Raising a lower bound a few operators at a time: one C–S π bond and two lone pairs of thioformaldehyde

Thioformaldehyde (CH₂S, SMILES C=S). It lies in the yz plane. Bond lengths in Å: C–S 1.60. We keep 6 electrons in 6 localized RHF/cc-pVDZ orbitals, and freeze the other 18. Filled in the mean field: 1 = s(S), 2 = πx(C–S), 3 = py(S). Empty: 4 = πx*(C–S), 5 = outer dxy(S), 6 = outer hybrid(S). Outer orbitals lie beyond the valence shells.

Let a_p and b_p remove an up and a down electron from orbital p, and E_pq = a_p†a_q + b_p†b_q. Then H = Σ h_pq E_pq + ½ Σ (pq|rs) (E_pq E_rs − δ_qr E_ps) is defined by these rounded integrals, with h_pq = h_qp and (pq|rs) = (qp|rs) = (rs|pq). Any others are set to zero. That can drop small repulsion integrals. With that and the rounding, this H is only a model of the active space. Energies are in millihartree.
h11 = −2808, h22 = −2227, h33 = −2377, h44 = −1896, h55 = −1707, h66 = −1450, h24 = 298, h36 = 362
(11|11) = 564, (11|22) = 367, (11|33) = 461, (11|44) = 346, (11|55) = 489, (11|66) = 434, (22|22) = 408, (22|33) = 364, (22|44) = 405, (22|55) = 401, (22|66) = 331, (33|33) = 467, (33|44) = 337, (33|55) = 471, (33|66) = 412, (44|44) = 452, (44|55) = 364, (44|66) = 316, (55|55) = 529, (55|66) = 412, (66|66) = 392
(12|12) = 44, (13|13) = 90, (14|14) = 46, (15|15) = 47, (16|16) = 46, (23|23) = 17, (24|24) = 118, (25|25) = 50, (26|26) = 6, (34|34) = 11, (35|35) = 80, (36|36) = 70, (45|45) = 34, (46|46) = 5, (56|56) = 20
(11|24) = −108, (11|36) = −122, (22|36) = −42, (33|24) = −69, (33|36) = −86, (44|24) = 56, (44|36) = −38, (55|24) = −95, (55|36) = −91, (66|24) = −55, (66|36) = −78
(12|14) = −44, (12|35) = 51, (12|56) = −18, (13|16) = −50, (13|25) = 54, (13|45) = −47, (14|35) = −50, (14|56) = 19, (15|23) = 25, (15|26) = −6, (15|34) = −22, (15|46) = 10, (16|25) = −25, (16|45) = 24, (23|34) = −12, (23|46) = 4, (24|36) = 38, (25|45) = −39, (26|34) = 3, (26|46) = −4, (34|46) = −4, (35|56) = −24

E₀ is the lowest energy of this finite-basis H for N↑ = 3 up and N↓ = 3 down electrons. Write u_p = a_p†a_p and d_p = b_p†b_p for the occupations. ⟨H⟩ is linear in the moments, the expectation values of normal-ordered products, which make up the reduced density matrices (RDMs). As H is real, we can take the state to be real, so that a product and its adjoint have the same moment. We also average every state over exchanging up and down, so that ⟨d1⟩ = ⟨u1⟩ and so on. Minimizing ⟨H⟩ over all values of the moments that meet a chosen set of necessary conditions is a semidefinite program, and gives a lower bound (the variational 2-RDM method, or bootstrap).

The N-representability conditions that we impose are:
- Sum rules: ⟨(N↑ − 3)X⟩ = ⟨(N↓ − 3)X⟩ = 0, where X is 1, a_p†a_q or b_p†b_q.
- Box bounds: a product of occupations has a moment between 0 and 1, and any other moment is within ±0.5.
- ⟨A†A⟩ ≥ 0 for each single operator A that is a product of one or two creators or annihilators.
- The square O†O has ⟨O†O⟩ ≥ 0 for every real combination O of the operators in a chosen basis, so that their moment matrix ⟨A†B⟩ is positive semidefinite. It has a block for each way of changing N↑ and N↓, up to exchanging them: a†a (with b†b and 1), a†b, aa, ba, a†a†, a†b†, a and a†. Complete blocks give the P (pair), Q (hole pair) and G (particle–hole) conditions.

This H is small enough to diagonalize, so we do that first. To make a trial state, we take the main kets of the exact lowest state, and optimize and round their amplitudes. This trial state, which we don't normalize, gives an upper bound. In its kets, pq creates the singlet pair a_p†b_q† + a_q†b_p†, and pp creates a_p†b_p†.
ψ = 100|11 22 33⟩ − 21|11 33 44⟩ − 4|11 22 55⟩ − 4|11 22 66⟩ + 4|11 24 33⟩ − 3|22 33 44⟩ − 2|11 24 36⟩ − 2|11 33 55⟩ − 2|13 22 45⟩ + 2|14 22 35⟩ − 2|22 33 55⟩ − 2|22 33 66⟩ + |12 35 44⟩ + |16 25 33⟩
Its energy is U ≈ −8963.118, and its correlation energy, counted from its first ket, is 44. The orbitals hold 1.99, 1.91, 1.99, 0.09, 0.01 and 0.01 electrons. By the gap we mean U minus the lower bound, and by a gain or loss a rise or fall of the lower bound. We also solve with complete blocks beforehand, and use that bound and E₀ to judge our progress and decide when to stop.

We start with the operators that come nearest to annihilating ψ, those whose ⟨A†A⟩ in ψ is under 0.7 times its average over all states with this number and spin:
Block a†a: all but the constant, u1, u2, u3, a4†a1, a4†a2, a4†a3, a5†a1, a5†a2, a5†a3, a6†a1, a6†a2, a6†a3, d1, d2, d3, b4†b1, b4†b2, b4†b3, b5†b1, b5†b2, b5†b3, b6†b1, b6†b2 and b6†b3
Block a†b: all but a4†b1, a4†b2, a4†b3, a5†b1, a5†b2, a5†b3, a6†b1, a6†b2 and a6†b3
Block aa: all but a2a1, a3a1 and a3a2
Block ba: all but b1a1, b2a1, b3a1, b1a2, b2a2, b3a2, b1a3, b2a3 and b3a3
Block a†a†: all but a4†a5†, a4†a6† and a5†a6†
Block a†b†: all but a4†b4†, a4†b5†, a4†b6†, a5†b4†, a5†b5†, a5†b6†, a6†b4†, a6†b5† and a6†b6†
Block a: a4, a5, a6
Block a†: a1†, a2†, a3†
The bound is then −9849.

At each step we look for single operators or small groups that would rule out the current minimizer, and shortlist them, mainly by cheap estimates that use ψ. We try each candidate by solving again, and keep the one that raises the bound most per operator. Those that we show or work through are picked afterwards: the winner, and a sample that favours large gains and violations. Choices are made before rounding, and ties or very near ties are broken arbitrarily. Gains, losses and computed bounds follow from the rounded gaps, so a very small gain or loss shows as zero. Moments, matrix entries, weights and other diagnostics are each rounded from unrounded values, so they can disagree in the last digits, or show as zero when small. Numbers are computed in floating point unless they are called proved. Proved bounds are rounded outwards, and the windows between them come from the printed numbers, as do percentages. By the minimizer we mean the optimal moments, taken near their analytic centre if they aren't unique.

In tables, O combines the new operators, and perhaps some already in the basis, so that its square has a negative average at the minimizer.

Steps 1 to 10, showing only what we keep:
step | gap | add | O | ⟨O†O⟩ | in ψ | gain
1 | 886 | a4†a2 | a3†a6 + b3†b6 + 0.7 a4†a2 | −0.91 | 0.42 | 225
2 | 661 | a5†a3 | a1†a4 + b1†b4 − 0.7 a5†a3 | −0.91 | 0.42 | 209
3 | 452 | a5†a2 | a1†a6 − b2†b5 − 0.8 a5†a2 | −1.0 | 0.57 | 125
4 | 327 | b1a1 | b5a5 + b6a6 + 0.8 b1a1 | −1.0 | 0.58 | 114
5 | 212.6 | b3a3 | b6a6 + 0.4 b3a3 | −0.24 | 0.13 | 71.9
6 | 140.7 | a4†a3 | b2†b6 + 0.5 a4†a3 | −0.28 | 0.24 | 50.3
7 | 90.4 | a4†a1 | b1†b4 − b3†b5 + 0.4 a4†a1 | −0.12 | 0.11 | 22.3
8 | 68.1 | b6†b2 | a2†a6 + 0.4 b6†b2 | −0.25 | 0.15 | 19.3
9 | 48.8 | b2a2 | b4a4 + 0.3 b2a2 | −0.049 | 0.010 | 6.9
10 | 41.9 | a4†b4† | a2†b2† + 0.2 a4†b4† | −0.036 | 0.0007 | 8.5

The dual solution is a certificate: it writes ⟨H⟩ as the bound plus nonnegative terms, such as weighted squares. A term's slack is its value in ψ, so the slacks add up to the gap and show where the bound, or ψ, falls short. In a tight certificate, an operator's square can therefore have a large weight only if the operator nearly annihilates ψ. A certificate's split into squares isn't unique, so squares that we quote in different places can come from different splits. If a square averages to −v at the minimizer, forcing it up to zero should raise the bound by about kv²/2, where k is its stiffness. A new operator often gains more than that, since it allows other squares too. One extra solve gives the stiffness of every square: 1/k = gᵀ(∇²Φ)⁻¹g, where g is the gradient of that average with respect to the independent moments, and Φ = −μ Σ log det is the interior-point solver's barrier, summed over the blocks and scalar inequalities, at the central path's point with μ = gap/200.

Step 11. The gap is 33.4. We try 29 candidates, and show 7.
Slack in each block or other part of the certificate, leaving out any that rounds to zero: a†a 22.5, a†b 2.3, aa 0.3, ba 6.1, a†a† 0.5, a†b† 1.7.
(a) The minimizer has ⟨a2†b3†b6a4⟩ = −0.10 (−0.02 in ψ; coefficient 152 in ⟨H⟩, counting every term with this moment) and ⟨a1†b2†b5a6⟩ = 0.09 (0.01 in ψ; coefficient −100 in ⟨H⟩). For A = a3†b4, B = a1†b5 and C = a6†b2,
⟨A†A⟩ = ⟨u4⟩ − ⟨u3d4⟩ = 0.007
⟨A†B⟩ = −⟨a1†b4†b5a3⟩ = −0.003, ⟨B†B⟩ = ⟨u5⟩ − ⟨u1d5⟩ = 0.006
⟨A†C⟩ = −⟨a2†b3†b6a4⟩ = 0.103, ⟨B†C⟩ = −⟨a1†b2†b5a6⟩ = −0.088, ⟨C†C⟩ = ⟨u2⟩ − ⟨u2d6⟩ = 0.95
So O = A − 0.9B − 0.2C has ⟨O†O⟩ = −0.018, against 0.033 in ψ.
Adding a6†b2 would give the enlarged matrix the lowest eigenvalue −0.011, whose eigenvector's square has stiffness 5600, which suggests a gain of 0.3. It gains 0.7.
(b) The minimizer has ⟨a2†b3†b6a4⟩ = −0.10 (−0.02 in ψ; coefficient 152 in ⟨H⟩) and ⟨a3†b3†b6a6⟩ = −0.10 (−0.04 in ψ; coefficient 140 in ⟨H⟩). For A = b3†b6, B = b2†b4, C = a4†a2 and D = a6†a3,
⟨A†A⟩ = ⟨u6⟩ − ⟨u3u6⟩ = 0.014
⟨A†B⟩ = −⟨a2†a6†a4a3⟩ = 0.017, ⟨B†B⟩ = ⟨u4⟩ − ⟨u2u4⟩ = 0.041
⟨A†C⟩ = ⟨a2†b3†b6a4⟩ = −0.103, ⟨B†C⟩ = ⟨a2†b2†b4a4⟩ = −0.175, ⟨C†C⟩ = ⟨u2⟩ − ⟨u2u4⟩ = 0.95
⟨A†D⟩ = ⟨a3†b3†b6a6⟩ = −0.101, ⟨B†D⟩ = ⟨a2†b3†b6a4⟩ = −0.103, ⟨C†D⟩ = −⟨a2†a6†a4a3⟩ = 0.02, ⟨D†D⟩ = ⟨u3⟩ − ⟨u3u6⟩ = 0.98
So O = A + 0.8B + 0.2C + 0.2D has ⟨O†O⟩ = −0.024, against 0.024 in ψ.
Adding a6†a3 would give eigenvalue −0.018 and stiffness 22000, so we expect 3.6. It gains 3.9.
Gains from other candidates: a5†a1 → 3.3; b4†b1 → 3.4; b5†b1 → 2.5; b3a2 → 0.5; a5†b5† → 1.6.
We keep a6†a3, which moves an electron from py(S) to outer hybrid(S).

Step 12. The gap is 29.45. We try 30 candidates, and show 13.
Terms with most slack, taking at most one from each block: the square of b1†b5 − 0.58 a1†a5 + 0.4 a2†a6 − 0.21 b3†b4 + … with weight 288 has 5; the square of b6a6 + 0.93 b5a5 + 0.13 b1a1 + 0.11 b3a3 + … with weight 368 has 3.8.
(a) The minimizer has ⟨a1†b3†b5a4⟩ = 0.100 (0.04 in ψ; coefficient −200 in ⟨H⟩), ⟨a1†a3†a5a4⟩ = 0.071 (0.02 in ψ; coefficient −112 in ⟨H⟩), ⟨u1⟩ = 0.99, ⟨u5⟩ = 0.013, ⟨u1u4⟩ = 0.04, ⟨u3u5⟩ = 0.000, ⟨a1†b4†b1a4⟩ = 0.00 and ⟨a3†b5†b3a5⟩ = 0.004. For O = a3†a5 + b3†b5 − 0.2 a4†a1 − 0.2 b4†b1,
⟨O†O⟩ = 2[⟨u5⟩ − ⟨u3u5⟩] + 0.08[⟨u1⟩ − ⟨u1u4⟩] + 2⟨a3†b5†b3a5⟩ − 0.8⟨a1†a3†a5a4⟩ − 0.8⟨a1†b3†b5a4⟩ + 0.08⟨a1†b4†b1a4⟩ = 0.026 + 0.076 + 0.008 − 0.057 − 0.080 + 0.000 = −0.027, against 0.042 in ψ.
Adding b4†b1 would give eigenvalue −0.013 and stiffness 39000, so we expect 3.3. It gains 3.62.
(b) The minimizer has ⟨a1†b3†b4a5⟩ = 0.077 (0.02 in ψ; coefficient −88 in ⟨H⟩), ⟨u1d3⟩ = 0.98, ⟨u4d5⟩ = 0.005 and ⟨a1†b3†b1a3⟩ = 0.00. For O = b5a4 − 0.1 b3a1 − 0.1 b1a3,
⟨O†O⟩ = ⟨u4d5⟩ + 0.02⟨u1d3⟩ − 0.2⟨a1†b3†b5a4⟩ − 0.2⟨a1†b3†b4a5⟩ + 0.02⟨a1†b3†b1a3⟩ = 0.0050 + 0.0196 − 0.0200 − 0.0154 + 0.0000 = −0.0108, against 0.011 in ψ.
Adding b3a1 and b1a3 would give eigenvalue −0.024 and stiffness 5200, so we expect 1.5. They gain 2.75, and separately they gain 0.60 and 0.60.
Gains from other candidates: a5†a1 → 3.15; a5†a1, b4†b3 and b5†b1 → 6.66; a5†a1 and b5†b1 → 3.92; b4†b2 → 1.44; b4†b3 → 3.47; b5†b1 → 2.17; a4†b3 → 1.43; a4†b3, a5†b1 and a6†b2 → 4.98; a5†b1 → 1.39; a4†b5† → 1.53; a5†b4† → 1.53.
We keep b4†b1, which moves an electron from s(S) to πx*(C–S).

Step 13. The gap is 25.83. We try 30 candidates, and show 8.
The off-diagonal moments that lower the minimizer's energy most, relative to ψ, are ⟨a1†b3†b5a4⟩ = 0.09 (0.04 in ψ; coefficient −200 in ⟨H⟩), ⟨a1†b2†b5a6⟩ = 0.09 (0.01 in ψ; coefficient −100 in ⟨H⟩) and ⟨a1†b1†b5a5⟩ = −0.08 (−0.02 in ψ; coefficient 94 in ⟨H⟩).
The minimizer has ⟨a1†b3†b4a5⟩ = 0.07 (0.02 in ψ; coefficient −88 in ⟨H⟩) and ⟨u1d4⟩ = 0.0493 (0.0460 in ψ). For A = a1†b4 and B = a5†b3,
⟨A†A⟩ = ⟨u4⟩ − ⟨u1d4⟩ = 0.0015
⟨A†B⟩ = −⟨a1†b3†b4a5⟩ = −0.069, ⟨B†B⟩ = ⟨u3⟩ − ⟨u3d5⟩ = 0.97
So O = A + 0.07B has ⟨O†O⟩ = −0.0034, against 0.0036 in ψ.
Adding a5†b3 would give eigenvalue −0.0043 and stiffness 19000, so we expect 0.18. It gains 0.31.
Other candidates:
add | lowest eigenvector of the enlarged matrix | eigenvalue −v | eigenvector's square in ψ | k | kv²/2 | gain
a5†a1 | 0.6 b1†b5 − 0.5 b3†b4 − 0.4 b2†b6 + 0.1 a5†a1 + … | −0.017 | 0.016 | 8200 | 1.2 | 3.59
a6†a1 | 0.8 b2†b5 − 0.5 b1†b6 + 0.4 a2†a5 − 0.1 a6†a1 + … | −0.011 | 0.011 | 31000 | 1.9 | 2.37
a6†a1, b6†b1 | 0.7 b2†b5 + 0.6 a2†a5 − 0.3 b1†b6 − 0.1 a1†a6 + … | −0.016 | 0.014 | 13000 | 1.7 | 3.11
b5†b1 | 0.6 a1†a5 − 0.5 a2†a6 − 0.5 a3†a4 + 0.1 b5†b1 + … | −0.015 | 0.016 | 5300 | 0.60 | 1.40
a5†b1 | 0.6 a2†b6 + 0.6 a3†b4 − 0.4 a1†b5 + 0.1 a5†b1 + … | −0.013 | 0.014 | 6200 | 0.52 | 0.97
b3a1, b1a3 | 0.7 b5a4 + 0.7 b4a5 − 0.1 b3a1 − 0.1 b1a3 + … | −0.023 | 0.011 | 5200 | 1.4 | 1.80
a5†b5† | 0.9 a1†b1† + 0.4 a2†b2† + 0.3 a3†b3† + 0.1 a5†b5† + … | −0.0091 | 0.0052 | 37000 | 1.5 | 1.31
We keep a5†a1, which moves an electron from s(S) to outer dxy(S).

Step 14. The gap is 22.24. We try 30 candidates, and show 8.
(a) The minimizer has ⟨a1†b2†b5a6⟩ = 0.08 (0.01 in ψ; coefficient −100 in ⟨H⟩) and ⟨a1†b1†b6a6⟩ = −0.07 (−0.02 in ψ; coefficient 92 in ⟨H⟩). For A = b1†b6, B = b2†b5, C = a5†a2 and D = a6†a1,
⟨A†A⟩ = ⟨u6⟩ − ⟨u1u6⟩ = 0.008
⟨A†B⟩ = −⟨a1†a5†a6a2⟩ = −0.0026, ⟨B†B⟩ = ⟨u5⟩ − ⟨u2u5⟩ = 0.006
⟨A†C⟩ = ⟨a1†b2†b5a6⟩ = 0.081, ⟨B†C⟩ = ⟨a2†b2†b5a5⟩ = −0.049, ⟨C†C⟩ = ⟨u2⟩ − ⟨u2u5⟩ = 0.95
⟨A†D⟩ = ⟨a1†b1†b6a6⟩ = −0.068, ⟨B†D⟩ = ⟨a1†b2†b5a6⟩ = 0.081, ⟨C†D⟩ = −⟨a1†a5†a6a2⟩ = 0.00, ⟨D†D⟩ = ⟨u1⟩ − ⟨u1u6⟩ = 0.99
So O = A − B − 0.1C + 0.1D has ⟨O†O⟩ = −0.017, against 0.010 in ψ.
Adding a6†a1 would give eigenvalue −0.011 and stiffness 34000, so we expect 2.1. It gains 3.37.
(b) The minimizer has ⟨a1†b3†b5a4⟩ = 0.074 (0.04 in ψ; coefficient −200 in ⟨H⟩), ⟨a1†b3†b4a5⟩ = 0.054 (0.02 in ψ; coefficient −88 in ⟨H⟩), ⟨u1d3⟩ = 0.98, ⟨u4d5⟩ = 0.0015 and ⟨a1†b3†b1a3⟩ = 0.00. For O = b5a4 − 0.1 b3a1 − 0.06 b1a3,
⟨O†O⟩ = ⟨u4d5⟩ + 0.0136⟨u1d3⟩ − 0.2⟨a1†b3†b5a4⟩ − 0.12⟨a1†b3†b4a5⟩ + 0.012⟨a1†b3†b1a3⟩ = 0.0015 + 0.0133 − 0.0148 − 0.0065 + 0.0000 = −0.0065, against 0.0058 in ψ.
Adding b3a1 and b1a3 would give eigenvalue −0.015 and stiffness 6000, so we expect 0.68. They gain 0.75, and separately they gain 0.27 and 0.27.
Gains from other candidates: b4†b2 → 1.13; a5†b1 → 0.66; a5†b4† → 0.64; a5†b6† → 0.28; a6†b5† → 0.28; a6†b6† → 0.70.
We keep a6†a1, which moves an electron from s(S) to outer hybrid(S).

Step 15. The gap is 18.87. We try 30 candidates, and show 9.
Slack by part: a†a 12.5, a†b 1.5, aa 1.1, ba 2.3, a†a† 0.2, a†b† 1.3.
Off the diagonal, the energy is lowered most by ⟨a1†b3†b5a4⟩ = 0.07 (0.04 in ψ; coefficient −200 in ⟨H⟩), ⟨a2†a3†a6a4⟩ = −0.06 (−0.02 in ψ; coefficient 140 in ⟨H⟩) and ⟨a3†b3†b6a6⟩ = −0.08 (−0.04 in ψ; coefficient 140 in ⟨H⟩).
add | eigenvector | −v | in ψ | k | kv²/2 | gain
d1 | 0.6 b2†b4 + 0.6 a3†a6 + 0.4 b3†b6 − 0.03 d1 + … | −0.00082 | 0.0035 | 110000 | 0.04 | 0.19
b4†b2 | 0.7 b3†b6 + 0.6 a2†a4 + 0.2 b2†b4 + 0.2 b4†b2 + … | −0.010 | 0.0067 | 29000 | 1.5 | 1.49
b5†b2 | 0.7 b1†b6 − 0.4 b2†b5 + 0.4 a1†a6 − 0.05 b5†b2 + … | −0.0014 | 0.0045 | 130000 | 0.13 | 0.27
b6†b1 | 0.8 b2†b5 + 0.4 a2†a5 − 0.3 b1†b6 − 0.04 b6†b1 + … | −0.0010 | 0.0043 | 140000 | 0.07 | 0.22
b6†b3 | 0.7 a3†a6 + 0.6 b2†b4 + 0.2 a4†a2 + 0.1 b6†b3 + … | −0.0086 | 0.0056 | 28000 | 1.0 | 1.54
a4†b3 | 0.9 a1†b5 + 0.3 a3†b4 − 0.2 a2†b6 + 0.08 a4†b3 + … | −0.0033 | 0.0020 | 26000 | 0.14 | 0.28
b3a1 | 0.9 b5a4 + 0.3 b4a5 + 0.1 b2a5 − 0.08 b3a1 + … | −0.0025 | 0.0031 | 15000 | 0.05 | 0.09
b3a1, b1a3 | 0.7 b5a4 + 0.7 b4a5 − 0.08 b3a1 − 0.08 b1a3 + … | −0.0087 | 0.0043 | 7400 | 0.28 | 0.38
a5†b5†, a6†b6† | 0.8 a3†b3† + 0.5 a1†b1† + 0.2 a2†b2† − 0.2 a3†b6† + … | −0.010 | 0.0024 | 38000 | 1.9 | 1.53
We keep b6†b3, which moves an electron from py(S) to outer hybrid(S). The new certificate has b6†b3 in the square of b3†b6 + 0.8 a3†a6 + 0.75 b2†b4 + 0.07 b6†b3 + …, with weight 231, and its cross terms with b6†b3 supply 25 of the coefficient 140 of ⟨a3†b3†b6a6⟩ in ⟨H⟩.

Step 16. The gap is 17.33. We try 32 candidates, and show 6.
Terms with most slack: the square of b1†b5 + 0.3 a2†a6 − 0.23 b2†b6 − 0.22 b3†b4 + … with weight 540 has 2.4; the square of b6a6 + 0.7 b5a5 − 0.17 b4a2 − 0.17 b2a4 + … with weight 296 has 1.0.
add | eigenvector | −v | in ψ | k | kv²/2 | gain
u1, d2, b4†b2 | 0.5 a3†a6 + 0.5 a2†a4 + 0.4 b2†b4 + 0.3 b3†b6 + … | −0.010 | 0.0040 | 28000 | 1.4 | 2.73
a4†b3 | 0.8 a1†b5 − 0.5 a2†b6 + 0.2 a3†b4 + 0.09 a4†b3 + … | −0.0036 | 0.0026 | 23000 | 0.15 | 0.32
b3a1, b1a3 | 0.7 b5a4 + 0.7 b4a5 − 0.09 b3a1 − 0.09 b1a3 + … | −0.0083 | 0.0046 | 7700 | 0.27 | 0.34
a4†b5†, a5†b4† | 0.7 a1†b3† + 0.7 a3†b1† − 0.1 a1†b6† − 0.1 a6†b1† + … | −0.011 | 0.0043 | 13000 | 0.79 | 1.17
a5†b5† | 0.7 a2†b2† + 0.5 a3†b3† + 0.4 a1†b1† + 0.08 a5†b5† + … | −0.0057 | 0.0026 | 47000 | 0.76 | 0.84
a5†b5†, a6†b6† | 0.7 a3†b3† + 0.6 a1†b1† + 0.3 a2†b2† − 0.1 a3†b6† + … | −0.0088 | 0.0020 | 42000 | 1.6 | 1.40
We keep u1, d2 and b4†b2. To see why d2 and u1 go together, note that d2|11 22 33⟩ = u1|11 22 33⟩. So this ket of ψ is annihilated by d2 − u1. Its square averages to 0.048 in ψ, against 1.0 for d2 alone. The new certificate has u1 in the square of a2†a4 + 0.94 a3†a6 + 0.66 b3†b6 − 0.57 u1 + 0.51 d2 + 0.17 a4†a2 + …, with weight 156, and its cross terms with u1 supply −208 of the coefficient −256 of ⟨u1a2†a4⟩ in ⟨H⟩.

Step 17. The gap is 14.60. We try 29 candidates, and show 12.
(a) The minimizer has ⟨u3d3⟩ = 0.974 (0.991 in ψ). For A = a3†b3† and B = a6†b6†,
⟨A†A⟩ = 1 − 2⟨u3⟩ + ⟨u3d3⟩ = 0.0002
⟨A†B⟩ = ⟨a3†b3†b6a6⟩ = −0.060, ⟨B†B⟩ = 1 − 2⟨u6⟩ + ⟨u6d6⟩ = 0.99
So O = A + 0.06B has ⟨O†O⟩ = −0.0034, against 0.0021 in ψ.
Adding a6†b6† would give eigenvalue −0.0046 and stiffness 31000, so we expect 0.33. It gains 0.34.
(b) The minimizer has ⟨u1d5⟩ = 0.006 (0.003 in ψ) and ⟨a1†b3†b5a4⟩ = 0.057 (0.037 in ψ; coefficient −200 in ⟨H⟩). For A = a1†b5 and B = a4†b3,
⟨A†A⟩ = ⟨u5⟩ − ⟨u1d5⟩ = 0.00282
⟨A†B⟩ = −⟨a1†b3†b5a4⟩ = −0.0571, ⟨B†B⟩ = ⟨u3⟩ − ⟨u3d4⟩ = 0.94
So O = A + 0.06B has ⟨O†O⟩ = −0.00065, against 0.0010 in ψ.
Adding a4†b3 would give eigenvalue −0.0024 and stiffness 43000, so we expect 0.12. It gains 0.29.
(c) The minimizer has ⟨a1†b3†b4a5⟩ = 0.045 (0.019 in ψ; coefficient −88 in ⟨H⟩) and ⟨a1†a3†a5a4⟩ = 0.040 (0.018 in ψ; coefficient −112 in ⟨H⟩). For A = a1†a5, B = b1†b5, C = a4†a3 and D = b4†b3,
⟨A†A⟩ = ⟨u5⟩ − ⟨u1u5⟩ = 0.0044
⟨A†B⟩ = ⟨a1†b5†b1a5⟩ = −0.00224, ⟨B†B⟩ = ⟨u5⟩ − ⟨u1u5⟩ = 0.0044
⟨A†C⟩ = −⟨a1†a3†a5a4⟩ = −0.0403, ⟨B†C⟩ = ⟨a1†b3†b4a5⟩ = 0.0455, ⟨C†C⟩ = ⟨u3⟩ − ⟨u3u4⟩ = 0.94
⟨A†D⟩ = ⟨a1†b3†b4a5⟩ = 0.0455, ⟨B†D⟩ = −⟨a1†a3†a5a4⟩ = −0.0403, ⟨C†D⟩ = ⟨a3†b4†b3a4⟩ = −0.003, ⟨D†D⟩ = ⟨u3⟩ − ⟨u3u4⟩ = 0.94
So O = A − B + 0.1C − 0.1D has ⟨O†O⟩ = −0.0022, against 0.0082 in ψ.
Adding b4†b3 would give eigenvalue −0.0040 and stiffness 43000, so we expect 0.34. It gains 0.95.
Gains from other candidates: the constant → 0.28; u3 → 0.37; b5†b3 → 0.93; a4†b3, a5†b1 and a6†b2 → 0.68; a6†b2 → 0.08; b3a1 and b1a3 → 0.24; b3a2 → 0.01; a4†b5† and a5†b4† → 0.56; a5†b5† → 0.60.
We keep b4†b3, which moves an electron from py(S) to πx*(C–S).

Step 18. The gap is 13.65. We try 29 candidates, and show 8.
Off the diagonal, the energy is lowered most by ⟨a1†b3†b5a4⟩ = 0.069 (0.037 in ψ; coefficient −200 in ⟨H⟩), ⟨a2†a4⟩ = 0.026 (0.029 in ψ; coefficient 1192 in ⟨H⟩) and ⟨a2†b3†b6a4⟩ = −0.041 (−0.019 in ψ; coefficient 152 in ⟨H⟩).
add | eigenvector | −v | in ψ | k | kv²/2 | gain
b5†b2 | 0.8 b1†b6 − 0.4 a2†a5 − 0.3 b2†b5 − 0.05 b5†b2 + … | −0.0016 | 0.0043 | 130000 | 0.17 | 0.32
b5†b3 | 0.6 a1†a4 + 0.6 b1†b4 − 0.3 a3†a5 − 0.07 b5†b3 + … | −0.0022 | 0.0014 | 64000 | 0.15 | 0.42
b6†b1 | 0.8 b2†b5 − 0.4 a1†a6 − 0.2 b1†b6 − 0.05 b6†b1 + … | −0.0014 | 0.0039 | 110000 | 0.11 | 0.32
a6†b3 | 0.6 a3†b6 + 0.5 a6†b6 − 0.4 a5†b5 − 0.04 a6†b3 + … | −0.00020 | 0.0014 | 30000 | <0.01 | 0.01
b3a1, b1a3 | 0.7 b5a4 + 0.7 b4a5 − 0.2 b5a2 − 0.2 b2a5 + … | −0.0072 | 0.0033 | 10000 | 0.26 | 0.43
b3a2 | 0.9 b6a4 − 0.2 b1a5 + 0.2 b4a6 + 0.04 b3a2 + … | −0.0013 | 0.00083 | 34000 | 0.03 | 0.04
a5†b5† | 0.6 a2†b2† + 0.6 a3†b3† + 0.4 a1†b1† + 0.07 a5†b5† + … | −0.0048 | 0.0020 | 50000 | 0.58 | 0.49
a6†b6† | 0.8 a3†b3† + 0.5 a1†b1† − 0.09 a2†b2† + 0.07 a6†b6† + … | −0.0052 | 0.0029 | 26000 | 0.35 | 0.35
We keep a5†b5†, which puts a pair into outer dxy(S).

Step 19. The gap is 13.16. We try 29 candidates, and show 9.
(a) The minimizer has ⟨u3d4⟩ = 0.050 (0.045 in ψ) and ⟨a1†b3†b5a4⟩ = 0.069 (0.037 in ψ; coefficient −200 in ⟨H⟩). For A = a3†b4 and B = a5†b1,
⟨A†A⟩ = ⟨u4⟩ − ⟨u3d4⟩ = 0.0025
⟨A†B⟩ = −⟨a1†b3†b5a4⟩ = −0.069, ⟨B†B⟩ = ⟨u1⟩ − ⟨u1d5⟩ = 0.99
So O = A + 0.07B has ⟨O†O⟩ = −0.0023, against 0.0017 in ψ.
Adding a5†b1 would give eigenvalue −0.0034 and stiffness 16000, so we expect 0.09. It gains 0.12.
(b) The minimizer has ⟨u3d3⟩ = 0.977 (0.991 in ψ). For A = a3†b3†, B = a6†b6† and C = a5†b5†,
⟨A†A⟩ = 1 − 2⟨u3⟩ + ⟨u3d3⟩ = 0.0017
⟨A†B⟩ = ⟨a3†b3†b6a6⟩ = −0.061, ⟨B†B⟩ = 1 − 2⟨u6⟩ + ⟨u6d6⟩ = 0.99
⟨A†C⟩ = ⟨a3†b3†b5a5⟩ = −0.040, ⟨B†C⟩ = ⟨a5†b5†b6a6⟩ = 0.00, ⟨C†C⟩ = 1 − 2⟨u5⟩ + ⟨u5d5⟩ = 0.99
So O = A + 0.06B + 0.04C has ⟨O†O⟩ = −0.0037, against 0.00065 in ψ.
Adding a6†b6† would give eigenvalue −0.0052 and stiffness 39000, so we expect 0.53. It gains 0.44.
(c) The minimizer has ⟨a1†b3†b5a4⟩ = 0.069 (0.037 in ψ; coefficient −200 in ⟨H⟩) and ⟨u1d5⟩ = 0.0048 (0.0028 in ψ). For A = a1†b5, B = a3†b4 and C = a4†b3,
⟨A†A⟩ = ⟨u5⟩ − ⟨u1d5⟩ = 0.0035
⟨A†B⟩ = −⟨a1†b4†b5a3⟩ = −0.0023, ⟨B†B⟩ = ⟨u4⟩ − ⟨u3d4⟩ = 0.003
⟨A†C⟩ = −⟨a1†b3†b5a4⟩ = −0.069, ⟨B†C⟩ = −⟨a3†b3†b4a4⟩ = 0.001, ⟨C†C⟩ = ⟨u3⟩ − ⟨u3d4⟩ = 0.94
So O = A + 0.4B + 0.07C has ⟨O†O⟩ = −0.0029, against 0.0011 in ψ.
Adding a4†b3 would give eigenvalue −0.0037 and stiffness 37000, so we expect 0.25. It gains 0.44.
Gains from other candidates: b5†b2 → 0.34; b5†b3 → 0.41; a6†b3 → 0.01; b3a1 and b1a3 → 0.39; b3a2 → 0.02; a4†b5† and a5†b4† → 0.76.
We keep a6†b6†, which puts a pair into outer hybrid(S). Note that a3†b3†|11 22 66⟩ = a6†b6†|11 22 33⟩. These kets have amplitudes −4 and 100 in ψ, so they cancel in a3†b3† + 0.04 a6†b6†. Its square averages to 0.0016 in ψ, against 0.0030 for a3†b3† alone. The new certificate has a6†b6† in the square of a3†b3† + 0.81 a1†b1† − 0.21 a2†b4† + 0.2 a2†b2† + 0.09 a6†b6† + …, with weight 68, and its cross terms with a6†b6† supply 2.4 of the coefficient 12 of ⟨a2†b2†b6a6⟩ in ⟨H⟩.

Step 20. The gap is 12.72. We try 28 candidates, and show 6.
Terms with most slack: the square of b2†b5 − 0.92 b1†b6 + 0.53 b1†b3 − 0.52 b4†b5 + … with weight 296 has 2.5; the square of a6a2 − 0.7 a5a1 + 0.26 a4a3 + … with weight 222 has 0.7.
add | eigenvector | −v | in ψ | k | kv²/2 | gain
d1 | 0.5 u4 − 0.4 d6 − 0.4 d1 + 0.3 u6 + … | −0.0010 | 0.0013 | 26000 | 0.01 | 0.06
b5†b2, b6†b1 | 0.5 a2†a5 + 0.5 b2†b5 − 0.5 a1†a6 − 0.5 b1†b6 + … | −0.0035 | 0.0052 | 91000 | 0.56 | 0.55
a6†b3 | 0.7 a3†b6 − 0.4 a2†b2 − 0.4 a5†b5 − 0.04 a6†b3 + … | −0.00030 | 0.0012 | 25000 | <0.01 | 0.01
b3a1, b1a3 | 0.7 b5a4 + 0.7 b4a5 − 0.1 b5a2 − 0.1 b2a5 + … | −0.0054 | 0.0034 | 9900 | 0.14 | 0.29
a4†b5†, a5†b4† | 0.7 a1†b3† + 0.7 a3†b1† + 0.1 a2†b5† + 0.1 a5†b2† + … | −0.010 | 0.0033 | 17000 | 0.85 | 1.06
a5†b4† | 0.8 a3†b1† + 0.6 a1†b3† + 0.1 a2†b5† − 0.08 a5†b4† + … | −0.0049 | 0.0034 | 44000 | 0.53 | 0.41
We keep a4†b5† and a5†b4†. The new certificate has a4†b5† in the square of a1†b3† + a3†b1† − 0.22 a1†b6† − 0.08 a4†b5† + …, with weight 115, and its cross terms with a4†b5† supply −19 of the coefficient −88 of ⟨a1†b3†b4a5⟩ in ⟨H⟩.

Step 21. The gap is 11.66. We try 29 candidates, and show 6.
add | eigenvector | −v | in ψ | k | kv²/2 | gain
b5†b2 | 0.8 b1†b6 + 0.6 a1†a6 − 0.3 b2†b5 − 0.06 b5†b2 + … | −0.0020 | 0.0047 | 150000 | 0.30 | 0.42
b5†b3 | 0.5 a1†a4 + 0.5 b1†b4 − 0.5 a3†a5 − 0.06 b5†b3 + … | −0.0019 | 0.0011 | 150000 | 0.27 | 0.49
a5†b1 | 0.7 a2†b6 + 0.7 a3†b4 + 0.2 a1†b5 + 0.06 a5†b1 + … | −0.0026 | 0.0016 | 23000 | 0.08 | 0.11
a6†b2 | 0.7 a2†b6 + 0.6 a1†b5 − 0.2 a4†b6 + 0.04 a6†b2 + … | −0.00036 | 0.0012 | 73000 | <0.01 | 0.01
a4†b6† | 0.8 a2†b3† − 0.4 a3†b4† − 0.3 a4†b3† + 0.04 a4†b6† + … | −0.0012 | 0.0013 | 36000 | 0.03 | 0.04
a5†b6†, a6†b5† | 0.6 a1†b2† + 0.6 a2†b1† − 0.3 a1†b4† − 0.3 a4†b1† + … | −0.0017 | 0.0027 | 50000 | 0.07 | 0.06
We keep b5†b3, which moves an electron from py(S) to outer dxy(S). Note that a3†a5|11 22 55⟩ = b5†b3|11 22 33⟩. These kets have amplitudes −4 and 100 in ψ, so they cancel in a3†a5 + 0.04 b5†b3. Its square averages to 0.0022 in ψ, against 0.0036 for a3†a5 alone.

Step 22. The gap is 11.17. We try 29 candidates.
Slack by part: a†a 7.6, a†b 0.7, aa 0.8, ba 1.0, a†a† 0.3, a†b† 0.8.
As a check, we then solve for each operator not yet in block a†a, with these gains: the constant → 0.18; u2 → 0.10; u3 → 0.15; a6†a2 → 0.14; d1 → 0.10; d3 → 0.09; b5†b1 → 0.12; b5†b2 → 0.47; b6†b1 → 0.43.
And for each not yet in block a†b: a4†b1 → 0.00; a4†b2 → 0.05; a4†b3 → 0.13; a5†b1 → 0.15; a5†b2 → 0.01; a5†b3 → 0.00; a6†b1 → 0.00; a6†b2 → 0.01; a6†b3 → 0.01.
And for each not yet in block aa: a2a1 → 0.00; a3a1 → 0.00; a3a2 → 0.02.
And for each not yet in block ba: b2a1 → 0.01; b3a1 → 0.01; b1a2 → 0.01; b3a2 → 0.01; b1a3 → 0.01; b2a3 → 0.01.
And for each not yet in block a†a†: a4†a5† → 0.00; a4†a6† → 0.00; a5†a6† → 0.01.
And for each not yet in block a†b†: a4†b6† → 0.05; a5†b6† → 0.02; a6†b4† → 0.05; a6†b5† → 0.02.
The best of these is also the best of our candidates. We keep b5†b2, which moves an electron from πx(C–S) to outer dxy(S).

Step 23. The gap is 10.70. We try 31 candidates, and show 10.
add | eigenvector | −v | in ψ | k | kv²/2 | gain
b6†b1 | 0.6 a2†a5 + 0.6 b2†b5 − 0.3 a1†a6 − 0.05 b6†b1 + … | −0.0014 | 0.0039 | 210000 | 0.21 | 0.27
a4†b2 | 0.5 a2†b4 + 0.5 a3†b3 + 0.5 a6†b6 − 0.1 a4†b2 + … | −0.00057 | 0.00071 | 43000 | 0.01 | 0.05
a4†b3 | 0.6 a1†b5 − 0.6 a2†b6 + 0.4 a3†b4 + 0.07 a4†b3 + … | −0.0024 | 0.00086 | 30000 | 0.09 | 0.13
a4†b3, a5†b1 | 0.9 a2†b6 − 0.4 a1†b5 + 0.3 a3†b4 − 0.1 a4†b6 + … | −0.0043 | 0.0025 | 21000 | 0.19 | 0.36
a5†b1 | 0.7 a3†b4 + 0.6 a2†b6 + 0.2 a1†b5 + 0.06 a5†b1 + … | −0.0027 | 0.0016 | 24000 | 0.09 | 0.16
b3a1, b1a3 | 0.7 b5a4 + 0.7 b4a5 − 0.1 b6a1 − 0.1 b1a6 + … | −0.0026 | 0.0011 | 20000 | 0.07 | 0.08
b3a2 | 0.8 b6a4 − 0.5 b5a1 − 0.2 b1a5 + 0.04 b3a2 + … | −0.00056 | 0.0011 | 43000 | 0.01 | 0.01
a4†b6† | 0.8 a2†b3† − 0.4 a4†b3† − 0.3 a3†b4† + 0.04 a4†b6† + … | −0.0014 | 0.0013 | 51000 | 0.05 | 0.06
a5†b6†, a6†b5† | 0.6 a1†b2† + 0.6 a2†b1† − 0.3 a1†b4† − 0.3 a4†b1† + … | −0.0023 | 0.0026 | 39000 | 0.10 | 0.08
a6†b4† | 0.8 a3†b2† − 0.4 a3†b4† − 0.3 a4†b3† + 0.04 a6†b4† + … | −0.0014 | 0.0013 | 51000 | 0.05 | 0.06
We keep b6†b1, which moves an electron from s(S) to outer hybrid(S).

With 26 operators added, the bound is −8973.55 and the gap is 10.43. We stop here, because little is left to gain in this way.

To judge what completing one block would gain, we can add up kv²/2 over the negative eigenvectors that it would have at the last minimizer:
block | lowest eigenvalue | Σ kv²/2 | gain
a†a | −0.0035 | 0.15 | 0.39
a†b | −0.0057 | 0.28 | 0.75
aa | −0.000050 | <0.01 | 0.01
ba | −0.0023 | 0.10 | 0.23
a†a† | −0.0000013 | 0 | 0.00
a†b† | −0.0026 | 0.20 | 0.25
Completing every block, which gives all of P, Q and G, would leave a gap of 9.09. Adding the T1 and T2 conditions as well, ⟨O†O + OO†⟩ ≥ 0 for every cubic O, would leave 1.312.

To see which of the first 18 choices still matter, we take each out of the final basis in turn:
operators | gain when added | loss if removed now
a4†a2 | 225 | 0.99
a5†a3 | 209 | 0.58
a5†a2 | 125 | 0.31
b1a1 | 114 | 1.22
b3a3 | 71.9 | 1.89
a4†a3 | 50.3 | 0.85
a4†a1 | 22.3 | 0.99
b6†b2 | 19.3 | 0.23
b2a2 | 6.9 | 1.95
a4†b4† | 8.5 | 1.42
a6†a3 | 3.9 | 0.65
b4†b1 | 3.62 | 0.99
a5†a1 | 3.59 | 1.25
a6†a1 | 3.37 | 0.27
b6†b3 | 1.54 | 0.76
u1, d2, b4†b2 | 2.73 | 1.74
b4†b3 | 0.95 | 0.30
a5†b5† | 0.49 | 1.02

Call an orbital full if it holds over 1.5 electrons in ψ, empty if under 0.5, and otherwise half-full. This is what the bound loses when a whole class of operators is taken out of the basis, leaving aside the constant and any linear operators:
takes electrons from | puts them into | operators | loss
full | full | 23 | 7.19
empty | full | 27 | 314
full | empty | 16 | 309
empty | empty | 27 | 7.39
empty, full | – | 27 | 1.19
empty, empty | – | 12 | 3.56
full, full | – | 3 | 3.51
– | full, full | 12 | 3.76
– | empty, full | 27 | 1.04
– | empty, empty | 5 | 3.27

The sum-of-squares certificate for the conditions that we chose, rounded to rational numbers and verified in exact arithmetic, proves E₀ ≥ −8973.55. These are some of its main squares:
weight | operator | slack
386 | a3†a6 + 0.57 b3†b6 + 0.27 a2†a4 − 0.19 u6 + … | 0.7
279 | a3†a5 + 0.63 b3†b5 − 0.57 a1†a4 − 0.29 b1†b4 + … | 0.4
266 | b6a6 + 0.76 b5a5 + 0.09 b3a3 + 0.05 b1a1 + … | 0.3
160 | a2†a4 + 0.73 b2†b4 + 0.55 d4 − 0.46 u1 + … | 0.5
153 | b4a4 + 0.33 b4a2 + 0.33 b2a4 + 0.27 b5a5 + … | 0.2
94 | a2†b2† + 0.39 a1†b1† + 0.23 a4†b4† + 0.06 a2†b4† + … | 0.1
Since a3†a6 takes an electron from the nearly empty outer hybrid(S), it nearly annihilates ψ, and its square averages to only 0.0023 there.

With the trial state, we have proved −8973.55 ≤ E₀ ≤ −8963.11, a window of 10.44, or 24% of ψ's correlation energy. Our earlier diagonalization gave E₀ ≈ −8964.37, so the lower bound is off by 9.18 and the upper by 1.26.